Barta's bound for the XXZ model on an elongated triangular orthobicupola

For 18 spins 1/2, H = Σ (−SᵢˣSⱼˣ − SᵢʸSⱼʸ + 2 SᵢᶻSⱼᶻ) over 36 bonds: the path 1–2–…–6, the path 7–8–…–12, 1–6, 1–7, 1–13, 2–8, 2–13, 3–9, 3–14, 4–10, 4–14, 5–11, 5–15, 6–12, 6–15, 7–12, 7–16, 8–16, 9–17, 10–17, 11–18, 12–18, 13–14, 13–15, 14–15, 16–17, 16–18, 17–18. Bound the lowest energy E with total Sᶻ = 0, and the step from E to the lowest energy with Sᶻ = 1.

Bounds are rounded outwards (lower ones down, upper ones up) unless marked “about”, and the stars' minima are rounded down. Errors and the step's range come from the printed bounds.

Every exchange element is −1/2, though the graph has odd loops, so E ≥ min Hψ/ψ for any ψ > 0 on the 48,620 configurations with 9 spins down. If a counts antiparallel bonds, ψ = 1 has Hψ/ψ = 18 − 1.5a. As a is at most 28 and averages 36×2×9×9/(18×17) = 324/17, −24 ≤ E ≤ −10.588.

Take ψ = tᵃ with t = 1.35. Exchanging an antiparallel bond's spins adds −½t^(the change in a) to the diagonal energy. The worst configuration at each a:
a | configurations | down spins of the worst | Hψ/ψ
28 | 48 | {2,4,6,7,9,11,14,15,16} | −10 − ½(4 + 9t⁻² + 10t⁻⁴ + 5t⁻⁶) ≥ −16.388
26 | 480 | {1,2,9,10,11,12,14,15,16} | −8 − ½(2t² + 4 + 12t⁻² + 8t⁻⁴) ≥ −16.319
24 | 2908 | {2,5,7,9,10,11,14,15,16} | −6 − ½(4t² + 7 + 7t⁻² + 5t⁻⁴ + t⁻⁶) ≥ −15.901
22 | 8478 | {4,6,7,8,9,11,14,15,16} | −4 − ½(t⁶ + 5t² + 4 + 7t⁻² + 4t⁻⁴ + t⁻⁶) ≥ −16.189
20 | 12,948 | {5,7,8,9,10,12,14,15,16} | −2 − ½(2t⁶ + 3t² + 6 + 9t⁻²) ≥ −16.257
18 | 13,172 | {7…15} | −½(18t²) ≥ −16.403
16 | 7068 | {4…9,14,15,16} | 2 − ½(2t⁶ + 2t⁴ + 7t² + 4 + t⁻²) ≥ −16.029
14 | 2736 | {3…8,14,15,16} | 4 − ½(2t⁶ + 4t⁴ + 8t²) ≥ −15.987
12 | 624 | {1,2,3,6,7,8,9,12,13} | 6 − ½(8t⁴ + 4t²) ≥ −10.932
10 | 156 | {1,2,3,4,7,8,13,14,16} | 8 − ½(2t⁶ + 8t⁴) ≥ −11.340
6 | 2 | {1…6,13,14,15} | 12 − ½(6t⁶) ≥ −6.161
So E ≥ −16.403. Raising t worsens the row a = 18, and lowering it a = 28. Numerically, those values of a hold 1.3% and 16% of the true state's weight.

For comparison, a star of d bonds with Sᶻ = m has its lowest level at −Δ/4 − ½√((d+1)²/4 + (Δ² − 1)m²) if |m| ≤ (d − 1)/2, where Δ = 2 is the zz coupling. Its polarized states, at Δd/4, lie higher. H is half the sum of the stars of 4 bonds around every site, with the minima −0.5 − ½√(2.5² + 3×1.5²), so E ≥ ½(−18×2.303) = −20.727.

The eigenvector certifies −14.97239 ≤ E ≤ −14.97238. Barta's and Rayleigh's bounds, each optimized, with parameters counted after symmetry and errors relative to that upper end:
  tᵃ (1 parameter, 0.1 s): −16.392 (9.5%) and −14.815 (1.1%)
  a factor per bond (5 parameters, 0.2 s): −16.201 (8.2%) and −14.818 (1.0%)
  + pairs at distance 2 (11 parameters, 0.2 s): −16.029 (7.1%) and −14.886 (0.58%)
  + all pairs (16 parameters, 0.3 s): −15.776 (5.4%) and −14.908 (0.43%)
Rayleigh's best t is about 1.493, and at its unrounded value Barta's bound is about −25.9.

With 8 spins down, such functions give [−15.582, −14.514]. So by them alone the step lies between −15.582 + 14.908 = −0.674 and −14.514 + 15.776 = 1.262, which doesn't even show its sign. That sector's eigenvector certifies [−14.62129, −14.62128], and the two eigenvectors narrow the difference to [0.35109, 0.35111].